Intermediate Hamiltonians for the Morse potential

In the continuum in three dimensions, H = −∇² + V(r) (ħ = 1, mass ½), with V(r) = 300(5e^(−2r) − 2e^(−r)). Bound the lowest level E with ℓ = 2 and with ℓ = 3, by splitting off a solvable Coulomb Hamiltonian H₀ and projecting the rest on N functions. Errors, in brackets, are relative to the binding energy.

Bounds are rounded outwards (lower ones down, upper ones up), and the Sturmians' κ and Z in the safe direction. Errors come from the printed numbers.

Write H = H₀ + W with W > 0. By Cauchy–Schwarz, W ≥ Σ|i⟩(B⁻¹)ᵢⱼ⟨j| for any N functions, where Bᵢⱼ = ⟨i|1/W|j⟩. Bazley takes H₀'s lowest eigenstates, so the levels are bounded below by those of an N×N matrix, but capped at the first level of H₀ that is left out. Ritz's upper bound uses ⟨i|W|j⟩ in place of B⁻¹. Integrals and eigenvalues are enclosed in interval arithmetic, and errors are measured from the middle of a validated node count's interval. The tables give that matrix's lowest eigenvalue, the cap, and the resulting bounds.

For ℓ = 2, −50.329 < E < −50.328, and the next level is between −37.07 and −37.06. The base potential −114/r leaves W = 114/r − 600e^(−r) + 1500e^(−2r). H₀'s levels begin −361, −3249/16 and −129.96, and its first two reduced radial functions are r³e^(−19r) and (1 − 19r/4)r³e^(−57r/4). In the first, ⟨1/W⟩ ≈ 0.000868780, whose inverse 1151.04 replaces ⟨W⟩ ≈ 1269.26. For N = 2, with normalized functions, B ≈ [[0.000868780, −0.000243454], [−0.000243454, 0.00173984]] and B⁻¹ ≈ [[1198.02, 167.637], [167.637, 598.223]].
N | matrix's lowest | cap | lower | Ritz | lower, next level
1 | 790.0 | −3249/16 | −204 (305%) | 909 (1910%) | −204 (450%)
2 | 338.8 | −129.96 | −130.0 (158%) | 397 (889%) | −130.0 (251%)
3 | 106.8 | −90.25 | −90.3 (79%) | 156 (410%) | −90.3 (144%)
4 | −13.17 | −3249/49 | −66.4 (32%) | 23.1 (146%) | −66.4 (79%)
6 | −50.662 | −361/9 | −50.67 (0.68%) | −49.92 (0.81%) | −40.2 (8.5%)
The cap sets the lower bound on E at N = 1, 2, 3 and 4.

Bound Coulomb states are not complete, but the Sturmians Sₙ, which are r³ e^(−κr) times Laguerre polynomials orthonormal in the weight 1/r, are. With a base −Z/r, they make H₀ + κ² diagonal, with entries 2κ(n + 3) − Z for n = 0, 1, …. Projecting W on Sₙ/r then proves E ≥ −κ² if that diagonal plus B⁻¹ is positive, and no omitted entry is negative. Any Z ≥ 108 keeps W positive, and Z is taken about as large as the omitted entries allow. The Ritz column uses its own κ, at which −κ² is its result. For N = 1, κ = 14.25 and Z = 114 give the entries −28.5 and 0, and B⁻¹ ≈ 209.822 lifts the first to 180. For N = 2, κ = 11.4 and Z = 114 give the entries −45.6, −22.8 and 0. Then B ≈ [[0.00464610, 0.000121664], [0.000121664, 0.00500464]], and the sum [[169.771, −5.23573], [−5.23573, 177.142]] has determinant 30000.
N | κ | Z | lower | Sturmian Ritz | time
1 | 14.25 | 114 | −204 (305%) | −7.5 (85%) | 0.1 s
2 | 11.4 | 114 | −130.0 (158%) | −18.1 (64%) | 0.3 s
3 | 9.5 | 114 | −90.3 (79%) | −29.0 (42%) | 0.6 s
4 | 8.15 | 114 | −66.5 (32%) | −38.5 (24%) | 0.7 s
6 | 7.1032 | 127 | −50.46 (0.26%) | −49.36 (1.9%) | 1.2 s
From below, six Sturmians beat the best result with six bound states.

For ℓ = 3, −48.2191 < E < −48.2190, and the next level is between −35.189 and −35.188. With the base −114/r, H₀'s levels begin −3249/16, −129.96 and −90.25, and its first two reduced radial functions are r⁴e^(−57r/4) and (1 − 57r/20)r⁴e^(−57r/5). In the first, ⟨1/W⟩ ≈ 0.001443153, whose inverse 692.927 replaces ⟨W⟩ ≈ 780.920. For N = 2, with normalized functions, B ≈ [[0.001443153, −0.0005266275], [−0.0005266275, 0.003268336]] and B⁻¹ ≈ [[736.216, 118.627], [118.627, 325.080]].
N | matrix's lowest | cap | lower | Ritz | lower, next level
1 | 489.9 | −129.96 | −130.0 (170%) | 578 (1300%) | −130.0 (269%)
2 | 157.6 | −90.25 | −90.3 (87%) | 217 (550%) | −90.3 (157%)
3 | 4.46 | −3249/49 | −66.4 (38%) | 47.7 (199%) | −66.4 (89%)
4 | −46.47 | −3249/64 | −50.8 (5.4%) | −26.2 (46%) | −50.8 (44%)
6 | −48.767 | −32.49 | −48.77 (1.1%) | −47.66 (1.2%) | −36.04 (2.4%)
The cap sets the lower bound on E at N = 1, 2, 3 and 4.

The deeper base −130/r, tuned for N = 6, has the levels −4225/16, −169 and −4225/36. In its lowest state, ⟨1/W⟩ ≈ 0.001170272, whose inverse 854.502 replaces ⟨W⟩ ≈ 947.688. For N = 2, with normalized functions, B ≈ [[0.001170272, −0.0003767249], [−0.0003767249, 0.002371395]] and B⁻¹ ≈ [[900.556, 143.064], [143.064, 444.420]].
N | matrix's lowest | cap | lower | Ritz | lower, next level
1 | 590.4 | −169 | −169 (250%) | 684 (1520%) | −169 (380%)
2 | 225.6 | −4225/36 | −117.4 (143%) | 283 (687%) | −117.4 (234%)
3 | 48.16 | −4225/49 | −86.3 (79%) | 90 (287%) | −86.3 (145%)
4 | −28.75 | −4225/64 | −66.1 (37%) | −5.7 (88%) | −66.1 (88%)
6 | −48.3073 | −42.25 | −48.308 (0.18%) | −48.06 (0.33%) | −42.3 (20%)
The cap sets the lower bound on E at N = 1, 2, 3 and 4.

With Sturmians, the entries are 2κ(n + 4) − Z. For N = 1, κ = 11.4 and Z = 114 give the entries −22.8 and 0, and B⁻¹ ≈ 216.818 lifts the first to 190. For N = 2, κ = 9.5 and Z = 114 give the entries −38, −19 and 0. Then B ≈ [[0.00479832, −0.000546837], [−0.000546837, 0.00583887]], and the sum [[172.655, 19.7288], [19.7288, 154.114]] has determinant 26000.
N | κ | Z | lower | Sturmian Ritz | time
1 | 11.4 | 114 | −130.0 (170%) | −12.1 (75%) | 0.1 s
2 | 9.5 | 114 | −90.3 (87%) | −24.0 (50%) | 0.4 s
3 | 8.15 | 114 | −66.5 (38%) | −34.5 (28%) | 0.7 s
4 | 7.13 | 114 | −50.9 (5.6%) | −42.3 (12%) | 1.0 s
6 | 6.9476 | 138 | −48.270 (0.11%) | −48.02 (0.41%) | 1.4 s
From below, six Sturmians beat the best result with six bound states.